Kerr modes with hopping on an infinite stub chain

The a are boson annihilation operators, with no limit on the numbers n = a†a. H is the sum of h over all shifts of the site numbers by multiples of 3. Enclose the ground-state energy per cell, e₀, for
  (a) h = a₁†a₁ − 2a₂†a₂ + a₃†a₃ + 2a₁†²a₁² + 2a₂†²a₂² + 2a₃†²a₃² − (4a₂†a₁ + 2a₃†a₁ + 2a₁² + 8a₂² + 2a₄†a₃ + 6a₃² + h.c.)
  (b) h = 3a₁†²a₁² + 2a₂†²a₂² + a₃†²a₃² − (6a₂†a₁ + a₃†a₁ + 2a₁² + 4a₂² + 6a₄†a₃ + 2a₃² + h.c.)
  (c) h = 4a₁†a₁ + 6a₂†a₂ + 2a₃†a₃ + 3a₁†²a₁² + a₂†²a₂² + a₃†²a₃² − (4a₂†a₁ + 3a₃†a₁ + 8a₁² + 8a₂² + a₄†a₃ + 2a₃² + h.c.)
  (d) h = −2a₁†a₁ − 2a₂†a₂ − 2a₃†a₃ + a₁†²a₁² + 2a₂†²a₂² + a₃†²a₃² − (3a₂†a₁ + 6a₃†a₁ + 8a₁² + 4a₂² + 6a₄†a₃ + 4a₃² + h.c.)

Bounds are rounded outwards (lower ones down, upper ones up). Percentages come from the rounded numbers as printed.

(a) With |A|² = A†A, put each term that changes the n's into a square:
  (1/3)|4a₁ − 3a₂|² = (16/3)a₁†a₁ + 3a₂†a₂ − (4a₂†a₁ + h.c.)
  2|a₁ − a₃|² = 2a₁†a₁ + 2a₃†a₃ − (2a₃†a₁ + h.c.)
  2|a₃ − a₄|² = 2a₃†a₃ + 2a₄†a₄ − (2a₄†a₃ + h.c.)
  (2/3)|−3 + a₁²|² = 6 + (2/3)a₁†²a₁² − (2a₁² + h.c.)
  (8/5)|−5 + a₂²|² = 40 + (8/5)a₂†²a₂² − (8a₂² + h.c.)
  (3/2)|−4 + a₃²|² = 24 + (3/2)a₃†²a₃² − (6a₃² + h.c.)
Since a†²a² = n(n − 1), what is left, up to shifts, is −70 and a function of each whole number n:
  (4/3)n₁(n₁ − 1) − (25/3)n₁ ≥ −52/3, at n₁ = 4
  (2/5)n₂(n₂ − 1) − 5n₂ ≥ −91/5, at n₂ = 7
  (1/2)n₃(n₃ − 1) − 3n₃ ≥ −6, at n₃ = 3
The squares are nonnegative, so adding all this gives e₀ ≥ −1673/15 ≥ −111.5334.

For an upper bound, take coherent states with α = (1.8, 2.2, 2) in every cell, which replace each a and a† by its α. Then ⟨h⟩ = 3.24 − 2·4.84 + 4 + 2·10.4976 + 2·23.4256 + 2·16 − 8·3.96 − 4·3.6 − 4·3.24 − 16·4.84 − 4·3.6 − 12·4 = −101.4736.

Hence −111.5334 ≤ e₀ ≤ −101.4736, a gap of 9.9% of the trial energy's depth below the vacuum (at 0).

(b) Take
  6|a₁ − a₂|² = 6a₁†a₁ + 6a₂†a₂ − (6a₂†a₁ + h.c.)
  |a₁ − a₃|² = a₁†a₁ + a₃†a₃ − (a₃†a₁ + h.c.)
  (3/10)|4a₃ − 5a₄|² = (24/5)a₃†a₃ + (15/2)a₄†a₄ − (6a₄†a₃ + h.c.)
  (2/3)|−3 + a₁²|² = 6 + (2/3)a₁†²a₁² − (2a₁² + h.c.)
  (2/7)|−7 + 2a₂²|² = 14 + (8/7)a₂†²a₂² − (4a₂² + h.c.)
  (2/5)|−5 + a₃²|² = 10 + (2/5)a₃†²a₃² − (2a₃² + h.c.)
What is left, up to shifts, is −30 and
  (7/3)n₁(n₁ − 1) − (29/2)n₁ ≥ −30, at n₁ = 4
  (6/7)n₂(n₂ − 1) − 6n₂ ≥ −96/7, at n₂ = 4
  (3/5)n₃(n₃ − 1) − (29/5)n₃ ≥ −17, at n₃ = 5
So e₀ ≥ −635/7 ≥ −90.7143.

For an upper bound, take coherent states with α = (1.8, 1.8, 2.2) in every cell. Then ⟨h⟩ = 3·10.4976 + 2·10.4976 + 23.4256 − 12·3.24 − 2·3.96 − 4·3.24 − 8·3.24 − 12·3.96 − 4·4.84 = −76.6464.

Hence −90.7143 ≤ e₀ ≤ −76.6464, a gap of 18% of the trial energy's depth below the vacuum (at 0).

(c) Take
  (2/3)|2a₁ − 3a₂|² = (8/3)a₁†a₁ + 6a₂†a₂ − (4a₂†a₁ + h.c.)
  3|a₁ − a₃|² = 3a₁†a₁ + 3a₃†a₃ − (3a₃†a₁ + h.c.)
  |a₃ − a₄|² = a₃†a₃ + a₄†a₄ − (a₄†a₃ + h.c.)
  (8/3)|−3 + a₁²|² = 24 + (8/3)a₁†²a₁² − (8a₁² + h.c.)
  |−8 + a₂²|² = 64 + a₂†²a₂² − (8a₂² + h.c.)
  (2/3)|−3 + a₃²|² = 6 + (2/3)a₃†²a₃² − (2a₃² + h.c.)
What is left, up to shifts, is −94 and
  (1/3)n₁(n₁ − 1) − (8/3)n₁ ≥ −20/3, at n₁ = 4
  nothing on site 2
  (1/3)n₃(n₃ − 1) − 2n₃ ≥ −4, at n₃ = 3
So e₀ ≥ −314/3 ≥ −104.6667.

For an upper bound, take coherent states with α = (1.8, 2.6, 1.8) in every cell. Then ⟨h⟩ = 4·3.24 + 6·6.76 + 2·3.24 + 3·10.4976 + 45.6976 + 10.4976 − 8·4.68 − 6·3.24 − 16·3.24 − 16·6.76 − 2·3.24 − 4·3.24 = −88.632.

Hence −104.6667 ≤ e₀ ≤ −88.632, a gap of 18% of the trial energy's depth below the vacuum (at 0).

(d) Take
  (3/2)|a₁ − 2a₂|² = (3/2)a₁†a₁ + 6a₂†a₂ − (3a₂†a₁ + h.c.)
  (3/10)|4a₁ − 5a₃|² = (24/5)a₁†a₁ + (15/2)a₃†a₃ − (6a₃†a₁ + h.c.)
  (3/10)|5a₃ − 4a₄|² = (15/2)a₃†a₃ + (24/5)a₄†a₄ − (6a₄†a₃ + h.c.)
  (2/3)|−12 + a₁²|² = 96 + (2/3)a₁†²a₁² − (8a₁² + h.c.)
  |−4 + a₂²|² = 16 + a₂†²a₂² − (4a₂² + h.c.)
  (1/3)|−12 + a₃²|² = 48 + (1/3)a₃†²a₃² − (4a₃² + h.c.)
What is left, up to shifts, is −160 and
  (1/3)n₁(n₁ − 1) − (131/10)n₁ ≥ −406/3, at n₁ = 20
  n₂(n₂ − 1) − 8n₂ ≥ −20, at n₂ = 4
  (2/3)n₃(n₃ − 1) − 17n₃ ≥ −117, at n₃ = 13
So e₀ ≥ −1297/3 ≥ −432.3334.

For an upper bound, take coherent states with α = (4, 2, 3.5) in every cell. Then ⟨h⟩ = −2·16 − 2·4 − 2·12.25 + 256 + 2·16 + 150.0625 − 6·8 − 12·14 − 16·16 − 8·4 − 12·14 − 8·12.25 = −396.4375.

Hence −432.3334 ≤ e₀ ≤ −396.4375, a gap of 9.1% of the trial energy's depth below the vacuum (at 0).